Three-index conditions on a few orbitals: doublet BP⁺, (5e, 7o)

The bond length is set to 1.73 Å. H is the Coulomb Hamiltonian of 5 electrons in the 7 natural orbitals of a ²B₂ CASSCF/cc-pVDZ solution, with 7 inner orbitals (5 a₁, 1 b₁, 1 b₂) kept full. This finite model is defined by its integrals in double precision, and its lower bounds say nothing about the continuum.

Orbitals (C2v labels; main atomic weights; outer means beyond the valence shells):
1 (b₁): π; P 3p 60%, B 2p 39%
2 (a₁): mixed σ; B 2s 37%, P 3p 37%
3 (b₂): π; P 3p 67%, B 2p 32%
4 (a₁): nonbonding σ; B 2p 35%, P 3p 31%, B 2s 30%
5 (b₁): π*; B 2p 58%, P 3p 39%
6 (b₂): π*; B 2p 64%, P 3p 32%
7 (a₁): outer P d

The determinant Φ with occupations |2210000⟩ and unpaired spins up lies at −364.9015 hartree. E is H's lowest doublet eigenvalue, in millihartree (mEh) from there, and −E will be called the correlation energy. On which orbitals must T1 and T2′ be imposed to mend the DQG lower bound?

Energy bounds are rounded outwards (lower ones down, upper ones up). The gaps and percentages that follow come from the printed numbers.

⟨H⟩ is linear in the one- and two-electron density matrices (the moments), so its minimum under conditions that every state obeys is a lower bound, here certified in interval arithmetic. The minimizing moments are called the optimum. With annihilators a, occupations n = a†a and their total N, ⟨B†B⟩ ≥ 0 for any linear combination B of monomials aa (D), a†a† (Q) or a†a (G). For aaa (T1) or a†aa (T2), the three-electron terms cancel in ⟨B†B + BB†⟩ ≥ 0. T2′ is ⟨B†B + CC†⟩ ≥ 0, where C is of type a†aa and B adds single annihilators to it. With S_z = S = 1/2, the sum rules are ⟨X(N↑ − 3)⟩ = ⟨X(N↓ − 2)⟩ = ⟨XS₊⟩ = 0 for X = 1 or a†a.

Full CI (124 ²B₂ functions) gives a state Ψ with the leading weights |2210000⟩ 0.864, |1111100⟩ 0.032, |2012000⟩ 0.025, |0210200⟩ 0.022, |2101010⟩ 0.014, |1200110⟩ 0.012 and occupations 1.880, 1.866, 0.968, 0.121, 0.114, 0.043, 0.009. Another doublet lies only about 6.5 mEh higher, so an optimum may resemble a mixture of states more than Ψ. Ψ proves E ≤ −109.262 and is numerically exact, so a lower bound's gap to that is its own slack. DQG gives E ≥ −124.46 in 0.2 s, a gap of 15.198 mEh, or 14% of the correlation energy.

Restricted to k orbitals, T1 and T2′ are matrices with one row for each operator, or C(2k,3) + 2k C(2k,2) + 2k rows. The DQG optimum, with (uncertified) occupations 1.643, 1.849, 1.141, 0.166, 0.114, 0.075, 0.013, violates them by over 10⁻⁵ on 4 of the 21 pairs, 27 of the 35 triples and 35 of the 35 quadruples of orbitals. An eigenvalue is the least value of a condition's mean square over B with coefficients of norm 1. Each line below adds the conditions on one of the most violated sets to DQG, or on all sets of a size at once, as separate matrices.
orbitals | rows | lowest eigenvalue | E ≥ | DQG gap closed
{1,2} | 32 | −0.0047 | −124.45 | 0.1%
{1,5} | 32 | −0.0046 | −124.46 | 0%
{2,4,6} | 116 | −0.013 | −124.07 | 2.6%
{2,4,5} | 116 | −0.011 | −124.14 | 2.1%
{3,5,6} | 116 | −0.010 | −124.24 | 1.4%
{2,3,4,6} | 288 | −0.019 | −123.13 | 8.8%
{1,3,5,6} | 288 | −0.017 | −122.82 | 11%
{1,2,4,5} | 288 | −0.016 | −123.18 | 8.4%
{1,2,3,5} | 288 | −0.014 | −124.20 | 1.7%
all pairs | 672 | – | −124.42 | 0.3%
all triples | 4060 | – | −123.49 | 6.4%

Now grow the best of those quadruples, 1, 3 [π] and 5, 6 [π*], by adding each time the orbital that exposes the lowest eigenvalue. The DQG optimum violates T1 on the set. Take B₁ = a₆↑a₅↓a₃↓ and B₂ = a₃↓a₃↑a₁↓ (braces are anticommutators).
rounded mean of | Ψ | DQG
{B₁†, B₁} = n₃↓n₅↓n₆↑ + (1−n₃↓)(1−n₅↓)(1−n₆↑) = 1 − n₃↓ − n₅↓ − n₆↑ + n₃↓n₅↓ + n₃↓n₆↑ + n₅↓n₆↑ | 0.918 | 0.730
{B₂†, B₂} = n₁↓n₃↑n₃↓ + (1−n₁↓)(1−n₃↑)(1−n₃↓) | 0.013 | 0.009
{B₁†, B₂} = [n₃↓ + (1−n₃↓)]a†₅↓a†₆↑a₃↑a₁↓ = a†₅↓a†₆↑a₃↑a₁↓ | 0.092 | 0.109
In the last column the cross term's size exceeds the Cauchy–Schwarz limit √(0.730×0.009) = 0.081. For B = B₁ − 5B₂, ⟨B†B + BB†⟩ = 0.730 + 25×0.009 − 10×0.109 = −0.135, against 0.323 in Ψ.
The DQG optimum violates T2′ on the set. For B = a†₆↑a₅↑a₁↑, {B†, B} = n₁↑n₅↑(1−n₆↑) + (1−n₁↑)(1−n₅↑)n₆↑ = n₆↑ + n₁↑n₅↑ − n₁↑n₆↑ − n₅↑n₆↑ has the mean 0.012 in Ψ, but −0.004 in that optimum. With 288 rows on {1,3,5,6} (0.2 s), E ≥ −122.82: 11% of the DQG gap is closed.

Adding orbital 2, 4 or 7 would expose an eigenvalue of −0.0068, −0.0066 or −0.0058, so 2 [mixed σ] is next. The previous optimum violates T1 on the enlarged set. Take B₁ = a₆↑a₃↑a₂↑ and B₂ = a₅↑a₂↑a₁↑.
rounded mean of | Ψ | optimum
{B₁†, B₁} = n₂↑n₃↑n₆↑ + (1−n₂↑)(1−n₃↑)(1−n₆↑) = 1 − n₂↑ − n₃↑ − n₆↑ + n₂↑n₃↑ + n₂↑n₆↑ + n₃↑n₆↑ | 0.0004 | 0.0071
{B₂†, B₂} = n₁↑n₂↑n₅↑ + (1−n₁↑)(1−n₂↑)(1−n₅↑) | 0.0018 | −0.0001
{B₁†, B₂} = −[n₂↑ + (1−n₂↑)]a†₃↑a†₆↑a₅↑a₁↑ = −a†₃↑a†₆↑a₅↑a₁↑ | −0.0007 | −0.0020
The last column's −0.0001 for B₂ is already impossible, and the cross term makes it worse. For B = B₁ + 3B₂, ⟨B†B + BB†⟩ = 0.0071 − 9×0.0001 − 6×0.0020 = −0.0058, against 0.0124 in Ψ.
The previous optimum violates T2′ on the enlarged set. Take B₁ = a†₆↓a₆↑a₁↑, B₂ = a†₅↓a₅↑a₁↑ and B₃ = a†₂↓a₂↑a₁↑.
rounded mean of | Ψ | optimum
{B₁†, B₁} = n₁↑n₆↑(1−n₆↓) + (1−n₁↑)(1−n₆↑)n₆↓ = n₆↓ + n₁↑n₆↑ − n₁↑n₆↓ − n₆↑n₆↓ | 0.0221 | 0.0262
{B₂†, B₂} = n₁↑n₅↑(1−n₅↓) + (1−n₁↑)(1−n₅↑)n₅↓ | 0.0131 | 0.0132
{B₃†, B₃} = n₁↑n₂↑(1−n₂↓) + (1−n₁↑)(1−n₂↑)n₂↓ | 0.0171 | 0.0012
{B₁†, B₂} = [n₁↑ + (1−n₁↑)]a†₅↓a†₆↑a₆↓a₅↑ = a†₅↓a†₆↑a₆↓a₅↑ | −0.0029 | −0.0050
{B₁†, B₃} = [n₁↑ + (1−n₁↑)]a†₂↓a†₆↑a₆↓a₂↑ = a†₂↓a†₆↑a₆↓a₂↑ | 0.0025 | 0.0038
{B₂†, B₃} = [n₁↑ + (1−n₁↑)]a†₂↓a†₅↑a₅↓a₂↑ = a†₂↓a†₅↑a₅↓a₂↑ | 0.0027 | 0.0044
For B = B₁ + B₂ − 3B₃, the last column gives ⟨B†B + BB†⟩ = 0.0262 + 0.0132 + 9×0.0012 − 2×0.0050 − 6×0.0038 − 6×0.0044 = −0.0090, against 0.1521 in Ψ. With 580 rows on {1,2,3,5,6} (0.4 s), E ≥ −122.19: 15% of the DQG gap is closed.

Adding orbital 4 or 7 would expose an eigenvalue of −0.021 or −0.0074, so 4 [nonbonding σ] is next. The previous optimum violates T1 on the enlarged set. Take B₁ = a₆↓a₆↑a₂↓ and B₂ = a₄↓a₄↑a₂↓.
rounded mean of | Ψ | optimum
{B₁†, B₁} = n₂↓n₆↑n₆↓ + (1−n₂↓)(1−n₆↑)(1−n₆↓) = 1 − n₂↓ − n₆↑ − n₆↓ + n₂↓n₆↑ + n₂↓n₆↓ + n₆↑n₆↓ | 0.051 | 0.053
{B₂†, B₂} = n₂↓n₄↑n₄↓ + (1−n₂↓)(1−n₄↑)(1−n₄↓) | 0.018 | 0.003
{B₁†, B₂} = [n₂↓ + (1−n₂↓)]a†₆↑a†₆↓a₄↓a₄↑ = a†₆↑a†₆↓a₄↓a₄↑ | 0.013 | 0.021
In the last column the cross term's size exceeds the Cauchy–Schwarz limit √(0.053×0.003) = 0.013. For B = B₁ − 2B₂, ⟨B†B + BB†⟩ = 0.053 + 4×0.003 − 4×0.021 = −0.019, against 0.071 in Ψ.
The previous optimum violates T2′ on the enlarged set. Take B₁ = a†₂↑a₅↓a₂↓ and B₂ = a†₁↑a₄↓a₂↓.
rounded mean of | Ψ | optimum
{B₁†, B₁} = (1−n₂↑)n₂↓n₅↓ + n₂↑(1−n₂↓)(1−n₅↓) = n₂↑ − n₂↑n₂↓ − n₂↑n₅↓ + n₂↓n₅↓ | 0.0339 | 0.0235
{B₂†, B₂} = (1−n₁↑)n₂↓n₄↓ + n₁↑(1−n₂↓)(1−n₄↓) | 0.0189 | 0.0041
{B₁†, B₂} = −[n₂↓ + (1−n₂↓)]a†₁↑a†₅↓a₄↓a₂↑ = −a†₁↑a†₅↓a₄↓a₂↑ | −0.0142 | −0.0137
In the last column the cross term's size exceeds the Cauchy–Schwarz limit √(0.0235×0.0041) = 0.0098. For B = B₁ + 2B₂, ⟨B†B + BB†⟩ = 0.0235 + 4×0.0041 − 4×0.0137 = −0.0149, against 0.0527 in Ψ. With 1,024 rows on {1,2,3,4,5,6} (0.7 s), E ≥ −116.85: 50% of the DQG gap is closed.

Orbital 7 [outer P d] comes last. With 1,652 rows on {1,2,3,4,5,6,7} (2.0 s), E ≥ −110.527: 92% of the DQG gap is closed, and 1.265 mEh (1.2% of the correlation energy) is left.

Leaving one orbital out loses part of the full gain, from DQG to T1 and T2′ on all orbitals:
orbital | occupation in Ψ | E ≥ | share of the full gain lost
1 [π] | 1.880 | −119.87 | 67%
2 [mixed σ] | 1.866 | −120.71 | 73%
3 [π] | 0.968 | −118.81 | 59%
4 [nonbonding σ] | 0.121 | −119.84 | 67%
5 [π*] | 0.114 | −120.60 | 72%
6 [π*] | 0.043 | −120.17 | 69%
7 [outer P d] | 0.009 | −116.85 | 45%

So 6 of the 7 orbitals, with 62% of the rows, bring 55% of what all 7 gain.